Spectral gap of a quantum graph with 13 vertices and 21 wires

The wires are AC, BE, CD, EF, GI, GL, JM, KL of length 1; AI, BD, DF, FI, HJ of length 2; AK, CE, FH of length 3; AB, FG, HK, HL, JK of length 4. The Hamiltonian is −d²/dx², with ψ continuous and outgoing slopes that add up to zero at each vertex, so λ₁ = 0. Bound the gap λ₂. Does deleting a wire raise it or lower it?

Bounds are rounded outwards (lower ones down, upper ones up). Percentages and ratios come from the printed bounds.

Cutting JM disconnects the graph, so rearrangement compares it only with an interval of the same length 47 (Nicaise): λ₂ ≥ π²/2209 ≥ 0.00446.

From above, take ψ linear on each wire, with A = −4, B = −6, C = −5, D = −5, E = −5, F = −3, G = 0, H = 6, I = −2, J = 9, K = 4, L = 3, M = 9.

wire | ℓ | ∫ψ′² | ∫ψ | ∫ψ²
AB | 4 | 1 | −20 | 304/3
AC | 1 | 1 | −9/2 | 61/3
AI | 2 | 2 | −6 | 56/3
AK | 3 | 64/3 | 0 | 16
BD | 2 | 1/2 | −11 | 182/3
BE | 1 | 1 | −11/2 | 91/3
CD | 1 | 0 | −5 | 25
CE | 3 | 0 | −15 | 75
DF | 2 | 2 | −8 | 98/3
EF | 1 | 4 | −4 | 49/3
FG | 4 | 9/4 | −6 | 12
FH | 3 | 27 | 9/2 | 27
FI | 2 | 1/2 | −5 | 38/3
GI | 1 | 4 | −1 | 4/3
GL | 1 | 9 | 3/2 | 3
HJ | 2 | 9/2 | 15 | 114
HK | 4 | 1 | 20 | 304/3
HL | 4 | 9/4 | 18 | 84
JK | 4 | 25/4 | 26 | 532/3
JM | 1 | 0 | 9 | 81
KL | 1 | 1 | 7/2 | 37/3
all | 47 | 1087/12 | 13/2 | 3067/3

With its mean removed, λ₂ ≤ (1087/12)/(3067/3 − (13/2)²/47) = 51089/576089 ≤ 0.08869.

On all such functions, ∫ψ′² − 0.087∫ψ² has the diagonal (1.793, 1.547, 2.188, 1.855, 2.188, 2.235, 2.076, 0.9563, 1.855, 1.547, 1.485, 2.076, 0.971) and the off-diagonals −1.0145 for ℓ = 1, −0.529 for ℓ = 2, −0.3768 for ℓ = 3 and −0.308 for ℓ = 4. Of its pivots 1.79, 1.49, 1.59, 0.941, 0.835, −0.424, 2.30, 1.26, 4.02, 1.27, 1.38, 1.00, 0.012, one is negative, so these functions' gap exceeds 0.087. The rest of a general ψ vanishes at the vertices, adds its energy without a cross term, and costs at least π²/16. By Cauchy–Schwarz, 1/λ₂ ≤ 1/0.087 + 16/π², so λ₂ ≥ 0.07624. Dividing the wires into equal elements, the same two arguments give:

length | nodes | lower | upper | width/upper | time
1 | 39 | 0.08221 | 0.08291 | 0.84% | 2 ms
1/2 | 86 | 0.08230 | 0.08248 | 0.22% | 6 ms
1/4 | 180 | 0.082330 | 0.082374 | 0.053% | 20 ms
1/8 | 368 | 0.082335 | 0.082347 | 0.015% | 0.1 s

On a wire of length ℓ, a solution of energy k² is fixed by its end values, which allows an exact count. The number of levels below k² is Σ⌊kℓ/π⌋ plus the number of negative Gaussian pivots of the vertex matrix with diagonal Σ cot kℓ and off-diagonals −1/sin kℓ.

Here every kℓ is below π, so only the pivots count.

k | pivots, A to M | count
0.28694 | 6.25, 5.19, 5.56, 3.30, 2.90, −1.47, 8.04, 4.37, 14.1, 4.42, 4.76, 3.46, 0.00016 | 1
0.28695 | 6.25, 5.19, 5.56, 3.30, 2.90, −1.48, 8.04, 4.37, 14.1, 4.42, 4.76, 3.46, −0.00012 | 2

The count alone gives 0.0823345 ≤ λ₂ ≤ 0.0823404, and its lower bound is 18 times the first one. The elements' best lower bound is sharper, so in all 0.082335 ≤ λ₂ ≤ 0.0823404.

Deleting a wire removes both a connection and some length. The same count is repeated for each wire that lies on a loop.

deleted | trial ψ at its vertices | new λ₂ ≥ | new λ₂ ≤ | change of midpoint
FH | −3, 6 | 0.052732 | 0.052733 | −36%
AK | −4, 4 | 0.059085 | 0.059086 | −28%
JK | 9, 4 | 0.089520 | 0.089521 | +8.7%
FG | −3, 0 | 0.080692 | 0.080693 | −2.0%
GL | 0, 3 | 0.054305 | 0.054306 | −34%
HJ | 6, 9 | 0.070795 | 0.070796 | −14%
HL | 6, 3 | 0.085129 | 0.085130 | +3.4%
AB | −4, −6 | 0.089823 | 0.089824 | +9.1%
AI | −4, −2 | 0.080426 | 0.080427 | −2.3%
DF | −5, −3 | 0.080989 | 0.080990 | −1.6%
EF | −5, −3 | 0.070782 | 0.070783 | −14%
GI | 0, −2 | 0.070185 | 0.070187 | −15%
HK | 6, 4 | 0.089699 | 0.089700 | +8.9%
AC | −4, −5 | 0.076006 | 0.076008 | −7.7%
BD | −6, −5 | 0.087208 | 0.087209 | +5.9%
BE | −6, −5 | 0.081864 | 0.081866 | −0.57%
FI | −3, −2 | 0.082164 | 0.082166 | −0.21%
KL | 4, 3 | 0.075460 | 0.075461 | −8.4%
CD | −5, −5 | 0.084173 | 0.084174 | +2.2%
CE | −5, −5 | 0.089121 | 0.089122 | +8.2%

Among these, the largest rise is 9.1%, for AB, and the largest fall is 36%, for FH.